From D towards DQG, one inequality at a time: H₃GeCl, (6e, 6o)

The model geometry is C3v, with these bond lengths in Å: Ge–Cl 2.16; each Ge–H 1.53. Angle: H1–Ge–H2 111°. H is the Coulomb Hamiltonian of 6 electrons in the 6 natural orbitals of a ¹A′ CASSCF/cc-pVDZ solution, with 23 inner orbitals (17 a′, 6 a″) kept full. This finite model is defined by its integrals in double precision, and its lower bounds say nothing about the continuum.

Orbitals (Cs labels; main atomic weights):
1 (a′): σ(Ge–H); H 1s 46%, Ge 4s 42%
2 (a′): σ(Ge–H1); Ge 4p 40%, H1 1s 39%
3 (a″): σ(Ge–H2, Ge–H3); H2/H3 1s 58%, Ge 4p 40%
4 (a′): σ*(Ge–H); H 1s 50%, Ge 4s 41%
5 (a′): σ*(Ge–H1); Ge 4p 52%, H1 1s 27%
6 (a″): σ*(Ge–H2, Ge–H3); Ge 4p 52%, H2/H3 1s 40%

The determinant Φ with occupations |222000⟩ lies at −2536.6173 hartree. E is H's lowest singlet eigenvalue, in millihartree (mEh) from there, and −E will be called the correlation energy. Starting from the D lower bound, how much does each short violated inequality of type Q or G buy?

Energy bounds are rounded outwards (lower ones down, upper ones up). The gaps and percentages that follow come from the printed numbers.

⟨H⟩ is linear in the one- and two-electron density matrices (the moments), so its minimum under conditions that every state obeys is a lower bound, here certified in interval arithmetic. The minimizing moments are called the optimum. With annihilators a, occupations n = a†a and their total N, ⟨B†B⟩ ≥ 0 for any linear combination B of monomials aa (D), a†a† (Q) or a†a (G). The moments are spin-invariant, and obey the sum rules ⟨X(N − 6)⟩ = ⟨XS_z⟩ = 0 for X = 1 or a†a.

Full CI (95 ¹A′ functions) gives a state Ψ with the leading weights |222000⟩ 0.968, |112110⟩ 0.0045, |121101⟩ 0.0045, |211101⟩ 0.0030, |220200⟩ 0.0030, |202200⟩ 0.0030 and occupations 1.985, 1.975, 1.975, 0.030, 0.018, 0.018. Ψ proves E ≤ −43.58 and is numerically exact, so a lower bound's gap to that is its own slack. D gives E ≥ −1290.2, a gap of 2861% of the correlation energy, and DQG gives E ≥ −47.39 (8.7%, in 0.1 s). Each step below finds a few monomials that expose a violation in the last optimum, imposes the condition on all their combinations (a small block of its matrix), and minimizes again. Progress is given as a share of the way from D to DQG. Moments are uncertified, and those of the D optimum include the occupations 2.876, 1.488, 1.488, 0.079, 0.034, 0.034.

Step 1. The optimum violates G on orbital 1 [σ(Ge–H)]. For B = a†₁↑a₁↓, B†B = (1−n₁↑)n₁↓ = n₁↓ − n₁↑n₁↓ has the mean 0.005 in Ψ, but −1.088 in that optimum. Then E ≥ −1116.2, up by 174.0, and 14% of the way.

Step 2. The optimum violates Q on orbitals 1 [σ(Ge–H)] and 2 [σ(Ge–H1)]. Take B₁ = a†₂↑a†₂↓ and B₂ = a†₁↑a†₁↓.
rounded mean of | Ψ | after step 1
B₁†B₁ = (1−n₂↑)(1−n₂↓) = 1 − n₂↑ − n₂↓ + n₂↑n₂↓ | 0.008 | 0.032
B₂†B₂ = (1−n₁↑)(1−n₁↓) = 1 − n₁↑ − n₁↓ + n₁↑n₁↓ | 0.002 | −0.166
B₁†B₂ = a₂↓a₂↑a†₁↑a†₁↓ = a†₁↑a†₁↓a₂↓a₂↑ | 0.004 | −0.586
The last column's −0.166 for B₂ is already impossible, and the cross term makes it worse. For B = B₁ + B₂, ⟨B†B⟩ = 0.032 − 0.166 − 2×0.586 = −1.306, against 0.018 in Ψ. Then E ≥ −1102.3, up by 13.9, and 15% of the way.

Step 3. The optimum violates G on orbitals 1 [σ(Ge–H)] and 3 [σ(Ge–H2, Ge–H3)]. Take B₁ = a†₁↑a₃↓ and B₂ = a†₃↑a₁↓.
rounded mean of | Ψ | after step 2
B₁†B₁ = (1−n₁↑)n₃↓ = n₃↓ − n₁↑n₃↓ | 0.005 | 0.093
B₂†B₂ = n₁↓(1−n₃↑) = n₁↓ − n₁↓n₃↑ | 0.010 | −0.120
B₁†B₂ = a†₃↓a₁↑a†₃↑a₁↓ = −a†₃↑a†₃↓a₁↓a₁↑ | −0.004 | 1.087
The last column's −0.120 for B₂ is already impossible, and the cross term makes it worse. For B = B₁ − B₂, ⟨B†B⟩ = 0.093 − 0.120 − 2×1.087 = −2.201, against 0.023 in Ψ. Then E ≥ −1061.3, up by 41.0, and 18% of the way.

Step 4. The optimum violates G on orbitals 2 [σ(Ge–H1)] and 3 [σ(Ge–H2, Ge–H3)]. Take B₁ = a†₃↓a₂↓ and B₂ = a†₂↑a₃↑.
rounded mean of | Ψ | after step 3
B₁†B₁ = n₂↓(1−n₃↓) = n₂↓ − n₂↓n₃↓ | 0.012 | 0.091
B₂†B₂ = (1−n₂↑)n₃↑ = n₃↑ − n₂↑n₃↑ | 0.012 | 0.004
B₁†B₂ = a†₂↓a₃↓a†₂↑a₃↑ = a†₂↑a†₂↓a₃↓a₃↑ | 0.003 | −1.214
In the last column the cross term's size exceeds the Cauchy–Schwarz limit √(0.091×0.004) = 0.019. For B = B₁ + B₂, ⟨B†B⟩ = 0.091 + 0.004 − 2×1.214 = −2.333, against 0.030 in Ψ. Then E ≥ −897.4, up by 163.9, and 32% of the way.

Step 5. The optimum violates G on orbitals 1 [σ(Ge–H)] and 2 [σ(Ge–H1)]. Take B₁ = a†₂↑a₂↓ and B₂ = a†₁↑a₂↓.
rounded mean of | Ψ | after step 4
B₁†B₁ = (1−n₂↑)n₂↓ = n₂↓ − n₂↑n₂↓ | 0.005 | 0.025
B₂†B₂ = (1−n₁↑)n₂↓ = n₂↓ − n₁↑n₂↓ | 0.005 | −0.118
B₁†B₂ = −n₂↓a†₁↑a₂↑ | −0.002 | 0.539
The last column's −0.118 for B₂ is already impossible, and the cross term makes it worse. For B = B₁ − B₂, ⟨B†B⟩ = 0.025 − 0.118 − 2×0.539 = −1.171, against 0.014 in Ψ. Then E ≥ −856.9, up by 40.5, and 35% of the way.

Step 6. The optimum violates G on orbitals 1 [σ(Ge–H)], 2 [σ(Ge–H1)] and 3 [σ(Ge–H2, Ge–H3)]. Take B₁ = a†₁↑a₃↓ and B₂ = a†₂↑a₃↓.
rounded mean of | Ψ | after step 5
B₁†B₁ = (1−n₁↑)n₃↓ = n₃↓ − n₁↑n₃↓ | 0.005 | 0.000
B₂†B₂ = (1−n₂↑)n₃↓ = n₃↓ − n₂↑n₃↓ | 0.010 | −0.084
B₁†B₂ = −n₃↓a†₂↑a₁↑ | 0.002 | −0.747
The last column's −0.084 for B₂ is already impossible, and the cross term makes it worse. For B = B₁ + B₂, ⟨B†B⟩ = 0.000 − 0.084 − 2×0.747 = −1.578, against 0.019 in Ψ. Then E ≥ −799.6, up by 57.3, and 39% of the way.

Step 7. The optimum violates G on orbitals 1 [σ(Ge–H)], 2 [σ(Ge–H1)] and 3 [σ(Ge–H2, Ge–H3)]. Take B₁ = a†₃↓a₂↓ and B₂ = a†₁↑a₃↑.
rounded mean of | Ψ | after step 6
B₁†B₁ = n₂↓(1−n₃↓) = n₂↓ − n₂↓n₃↓ | 0.012 | 0.052
B₂†B₂ = (1−n₁↑)n₃↑ = n₃↑ − n₁↑n₃↑ | 0.007 | −0.090
B₁†B₂ = a†₂↓a₃↓a†₁↑a₃↑ = a†₁↑a†₂↓a₃↓a₃↑ | −0.002 | 0.685
The last column's −0.090 for B₂ is already impossible, and the cross term makes it worse. For B = B₁ − B₂, ⟨B†B⟩ = 0.052 − 0.090 − 2×0.685 = −1.408, against 0.023 in Ψ. Then E ≥ −705.4, up by 94.2, and 47% of the way.

Step 8. The optimum violates G on orbitals 1 [σ(Ge–H)], 2 [σ(Ge–H1)] and 3 [σ(Ge–H2, Ge–H3)]. Take B₁ = a†₁↑a₂↓ and B₂ = a†₃↑a₃↓.
rounded mean of | Ψ | after step 7
B₁†B₁ = (1−n₁↑)n₂↓ = n₂↓ − n₁↑n₂↓ | 0.005 | 0.104
B₂†B₂ = (1−n₃↑)n₃↓ = n₃↓ − n₃↑n₃↓ | 0.005 | −0.077
B₁†B₂ = a†₂↓a₁↑a†₃↑a₃↓ = a†₂↓a†₃↑a₃↓a₁↑ | 0.002 | −0.415
The last column's −0.077 for B₂ is already impossible, and the cross term makes it worse. For B = B₁ + B₂, ⟨B†B⟩ = 0.104 − 0.077 − 2×0.415 = −0.803, against 0.014 in Ψ. Then E ≥ −624.6, up by 80.8, and 54% of the way.

Step 9. The optimum violates Q on orbitals 1 [σ(Ge–H)] and 3 [σ(Ge–H2, Ge–H3)]. Take B₁ = a†₁↑a†₁↓ and B₂ = a†₃↑a†₃↓.
rounded mean of | Ψ | after step 8
B₁†B₁ = (1−n₁↑)(1−n₁↓) = 1 − n₁↑ − n₁↓ + n₁↑n₁↓ | 0.002 | 0.153
B₂†B₂ = (1−n₃↑)(1−n₃↓) = 1 − n₃↑ − n₃↓ + n₃↑n₃↓ | 0.008 | −0.085
B₁†B₂ = a₁↓a₁↑a†₃↑a†₃↓ = a†₃↑a†₃↓a₁↓a₁↑ | 0.004 | −0.407
The last column's −0.085 for B₂ is already impossible, and the cross term makes it worse. For B = B₁ + B₂, ⟨B†B⟩ = 0.153 − 0.085 − 2×0.407 = −0.746, against 0.018 in Ψ. Then E ≥ −551.6, up by 73.0, and 59% of the way.

Step 10. The optimum violates G on orbitals 1 [σ(Ge–H)] and 2 [σ(Ge–H1)]. Take B₁ = a†₂↑a₁↑ and B₂ = a†₂↓a₁↓.
rounded mean of | Ψ | after step 9
B₁†B₁ = n₁↑(1−n₂↑) = n₁↑ − n₁↑n₂↑ | 0.013 | −0.095
B₂†B₂ = n₁↓(1−n₂↓) = n₁↓ − n₁↓n₂↓ | 0.013 | −0.095
B₁†B₂ = a†₁↑a₂↑a†₂↓a₁↓ = −a†₁↑a†₂↓a₂↑a₁↓ | 0.002 | −0.406
The last column's −0.095 for B₁ is already impossible, and the cross term makes it worse. For B = B₁ + B₂, ⟨B†B⟩ = −0.095 − 0.095 − 2×0.406 = −1.002, against 0.030 in Ψ. Then E ≥ −518.9, up by 32.7, and 62% of the way.

Some later steps, taken in the same way:
step | type | the block's lowest eigenvalue | E ≥ | of the way | gap over −E
15 | Q | −0.18 | −454.1 | 67% | 942%
20 | Q | −0.20 | −369.8 | 74% | 749%
30 | Q | −0.12 | −277.6 | 81% | 537%
40 | G | −0.071 | −225.2 | 86% | 417%

At step 10, withdrawing the block of step 1, 2, 3, 4, 5, 6, 7, 8, 9 or 10 would cost 142.8, 131.5, under 0.1, 34.0, 103.5, 169.7, 107.4, 134.4, 84.6 or 32.7 mEh. After step 40, the whole matrices still have an eigenvalue of −0.33 in Q and −0.68 in G.